The lowest energy per electron in the attractive Hubbard model on the frustrated diamond chain

Spin-½ electrons move on an infinite one-dimensional lattice with sites A, B and C in each cell. Each cell's bonds, with the far end's cell offset in brackets, are of two types:
  α (sides): A–B, A–C, B–A(1), C–A(1), with t = 1
  β (short diagonals): B–C, with t = 0.5
Coordination numbers are 4 for A, and 3 for B and C.

  H = −Σ_bonds t T_ij + Σ_sites U d_i,

with T_ij = Σ_σ (c†_iσ c_jσ + h.c.), n_i = n_i↑ + n_i↓ and d_i = n_i↑ n_i↓. Here U = −4. What is the least x = x_c for which H + xN ≥ 0 at every electron number N? Then −x_c is the infimum of the energy per electron.

Bounds are rounded outwards (lower ones down, upper ones up), and Lanczos's values of Δ up. Percentages come from the printed bounds.

A lower bound on x_c. A pair of energy Δ shows that x_c ≥ −Δ/2. At wave number k the one-electron levels solve ε³ − (4.25 + 4 cos k)ε + 2 + 2 cos k = 0. Apply 2 c†_A↑ c†_A↓ + c†_B↑ c†_B↓ + c†_C↑ c†_C↓, summed over the cells R with phase exp(ikR) at k = 0, to the empty lattice. Lanczos's recursion from this state has the diagonal elements −4, −42/37, ≈0.21889, ≈−1.3087, ≈0.35395 and squared couplings 37/3, 45509/4107, ≈6.6281, ≈8.0065. Numbers marked ≈ are rounded from exact fractions, which the later steps use. Two vectors give Δ = −95/37 − √(2809/1369 + 37/3) ≤ −6.3603, and further ones −6.9166, −7.0281 and −7.0587.
A larger basis has every configuration, up to translation, that H reaches in a few steps from a pair within one site. With 113 of them, the lowest Δ is about −7.073 at k = 0, −7.033 at π/6, −6.913 at π/3, −6.718 at π/2, −6.455 at 2π/3, −6.139 at 5π/6 and −5.845 at π. At k = 0 the proved bounds are:
steps | configurations | x_c is at least
1 | 13 | 3.2624
2 | 23 | 3.4666
3 | 31 | 3.5159
4 | 41 | 3.5300
6 | 59 | 3.5358
9 | 85 | 3.5365
Going on to 113 configurations adds nothing at this precision.
One electron at k = 0 has energy at most −3.0894, so x_c ≥ 3.0894, which is no better.

An upper bound. Spread the terms of one cell of H + xN over equivalent places in a cluster operator h, or in several (I, II, …). The whole is then a positive sum of symmetric copies of these, so if the empty state is lowest in each, it is an exact ground state. The table has the least x for which this was proved, with each type of term's total shared equally and with the shares optimized. In equal sharing, each of several clusters counts once for every symmetric copy that it has per cell. The equivalent sites are B ~ C. Sites are named by position, so B1 is site B of cell 1.
row | sites | bonds | equal weights | optimized | excess over 3.5365 | seconds
(a) | A0 B0; B0 C0 | 1α; 1β | 4.606 | 4.241 | 20% | <0.1
(b) | A0 B0 C0 | 2α 1β | 4.020 | 4.020 | 14% | <0.1
(c) | A0 B0 C0 A1 | 4α 1β | 3.820 | 3.820 | 8.0% | 0.1
(d) | A0 B0 C0 A1 B1 | 5α 1β | 4.009 | 3.741 | 5.8% | 0.2
(e) | A0 B0 C0 A1 B1 C1 | 6α 2β | 3.979 | 3.682 | 4.1% | 0.5
(f) | A0 B0 C0 A1 B1 C1 A2 | 8α 2β | 3.894 | 3.627 | 2.6% | 1
(g) | A0 B0 C0 A1 B1 C1 A2 B2 | 9α 2β | 3.941 | 3.609 | 2.1% | 6

Row (a), with sites numbered from 1 as listed, has bonds α 12 in I and β 12 in II. At x = 4.25, take
  h on I = −4 T_12 − 4 d_1 − 7.561 d_2 + 4.25 n_1 + 7.378 n_2.
  h on II = −0.5 T_12 − 0.439(d_1 + d_2)/2 + 1.122(n_1 + n_2)/2.
With 1, 2, … electrons the lowest levels are all positive: about 1.52, 0.02, 7.66, 11.70 on I; 0.06, 0.006, 0.96, 1.81 on II. So x_c ≤ 4.25. The table's 4.241 has a separate certificate, not shown, with less rounded coefficients.

Row (b) has bonds α 12 13, β 23. At x = 4.02, take
  h = −4(T_12 + T_13)/2 − 0.5 T_23 − 4 d_1 − 8(d_2 + d_3)/2 + 4.02 n_1 + 8.04(n_2 + n_3)/2.
The levels are all positive: about 0.93, 0.0006, 3.47, 4.77, 9.51, 12.12. So x_c ≤ 4.02.

Row (d) has bonds α 12 13 24 34 45, β 23. At x = 3.75, take
  h = −1.544(T_12 + T_13)/2 − 2.148(T_24 + T_34)/2 − 0.308 T_45 − 0.5 T_23 − 1.211 d_1 − 2.789 d_4 − 8.329(d_2 + d_3)/2 + 0.329 d_5 + 1.282 n_1 + 2.468 n_4 + 7.429(n_2 + n_3)/2 + 0.071 n_5.
The levels are all positive: about 0.006, 0.01, 0.12, 0.48, 1.53, 2.06, 5.25, 6.11, 9.11, 10.50. So x_c ≤ 3.75. The table's 3.741 has a separate certificate.

Row (e) has bonds α 12 13 24 34 45 46, β 23 56. At x = 3.69, take
  h = −0.518(T_12 + T_13)/2 − 2(T_24 + T_34)/2 − 1.482(T_45 + T_46)/2 − 0.479 T_23 − 0.021 T_56 + 0.23 d_1 − 4.23 d_4 − 5.954(d_2 + d_3)/2 − 2.046(d_5 + d_6)/2 + 0.107 n_1 + 3.583 n_4 + 5.274(n_2 + n_3)/2 + 2.106(n_5 + n_6)/2.
The levels are all positive: about 0.008, 0.008, 0.16, 0.44, 1.24, 1.50, 2.49, 3.01, 5.22, 5.70, 8.88, 10.14. So x_c ≤ 3.69. The table's 3.682 has a separate certificate.

Row (g) is best, and equal weights reach only 3.82. Result: 3.5365 ≤ x_c ≤ 3.609. So no larger complex can lie more than 0.0725 per electron below the best of the trial states. The upper bound comes from row (g), by a separate certificate that is not shown.